Lower bounds from spin-reflection positivity for an open chain of 6 sites in the attractive Hubbard model

The six sites have one orbital each, and the five bonds are 1–2–3–4–5–6. The Hamiltonian is H = −t Σ hᵢⱼ + Σ εᵢnᵢ + U Σ nᵢ↑nᵢ↓, where hᵢⱼ = Σσ (c†ᵢσ cⱼσ + h.c.) hops along a bond. Here t = 1 and U = −3, so energies are in units of t. The site energy εᵢ is 2 on sites 3 and 4, and 0 elsewhere.

E(N) is the lowest energy of this finite lattice model with N electrons. We certify E(4) and its even neighbours.

Bounds are rounded outwards (lower ones down, upper ones up), unless marked ≈. Differences and percentages come from the printed numbers, and errors marked < are rounded up.

Every multiplet of 4 electrons has a state with two of each spin. Its amplitudes form a 15×15 matrix W, indexed by the up and down occupations a and b. H acts as L(W) = TW + WT + D∘W, where T is the one-body operator for two spinless fermions, ∘ multiplies entries and D(a, b) = −3a·b. So D is minus a Gram matrix.

Replacing a Hermitian W by |W| can't raise that term and changes no other, so some lowest state has W₀ ⪰ 0 (Lieb). If W ≻ 0 and L(W) ⪰ eW, then E(4) tr(W₀W) = tr(W₀L(W)) ≥ e tr(W₀W). This matrix form of Barta's bound needs only 15×15 factorizations for 225 amplitudes. The one-electron levels are −1.247, −1.128, 0.445, 0.798, 1.802 and 3.330. W = 1 has L(W) = 2T − 6, so the lowest two give e ≈ 2×(−2.375) − 6 = −10.750. The best determinant found gives −8.04994 and a converged Lanczos vector −8.46934. Errors below are measured from the latter, as shares of the correlation energy between the two, 0.41940.

The matrix exp(−βT) is a number-projected BCS state, and multiplying its entries by exp(−gD), a Gutzwiller factor, keeps it positive. With tr W² = 1 and δ = 10⁻⁷ added to the diagonal, the largest e and the Rayleigh quotient bracket E(4) (a dash is below −100):

β | g = 0 | g = 0.05 | g = 0.1 | g = 0.2 | g = 0.3
0.3 | [−9.18, −6.7] | [−9.32, −6.5] | [−9.46, −6.4] | [−9.8, −6.0] | [−10.0, −5.7]
0.5 | [−9.32, −7.58] | [−8.88, −7.51] | [−8.99, −7.3] | [−9.29, −7.0] | [−9.6, −6.7]
0.7 | [−20, −7.87] | [−10.3, −7.93] | [−8.77, −7.91] | [−9.01, −7.68] | [−9.35, −7.3]
1.5 | [–, −7.69] | [−29, −8.02] | [−14.4, −8.25] | [−8.95, −8.387] | [−9.02, −8.20]
3 | [–, −7.4] | [−39, −7.86] | [−21, −8.15] | [−11.6, −8.414] | [−10.1, −8.31]
10 | [–, −7.4] | [−50, −7.84] | [−29, −8.14] | [−17.6, −8.410] | [−14.0, −8.32]

The best lower bound here, at β = 0.7 and g = 0.1, errs by 72%, and the best upper bound, at β = 3 and g = 0.2, by 13%. The latter state's own lower bound is worse than that of W = 1. Lanczos vectors grown from W = 1 needn't be positive, so δ is tuned for their lower bounds.

steps | least eigenvalue of W | δ | E(4) ≥ | error | E(4) ≤ | error
4 | −0.02 | 0.1 | −8.89 | 100% | −8.136 | 79%
8 | −0.002 | 0.03 | −8.59 | 29% | −8.4664 | 0.70%
12 | −10⁻⁴ | 0.003 | −8.4757 | 1.5% | −8.46929 | 0.012%
16 | 3×10⁻⁴ | 10⁻⁴ | −8.46971 | 0.088% | −8.46934 | <0.003%

After 34 Lanczos steps, W's eigenvalues begin 0.919, 0.271, 0.271, 0.080 and 0.029. With δ = 10⁻⁷ it proves −8.46935 ≤ E(4) ≤ −8.46934, in <0.01 s. Other sectors go the same way.

N | size of W | free electrons | E(N) ≥ | E(N) ≤ | E(N) − E(N − 2)
2 | 6 | −2.494 | −4.2382 | −4.2381 | –
4 | 15 | −4.750 | −8.4694 | −8.4693 | [−4.2313, −4.2311]
6 | 20 | −3.860 | −10.6889 | −10.6888 | [−2.2196, −2.2194]
8 | 15 | −2.264 | −12.8956 | −12.8955 | [−2.2068, −2.2066]

So at N = 4 the next pair costs 2.0115 to 2.0119 more than the last, against 3.146 for free electrons.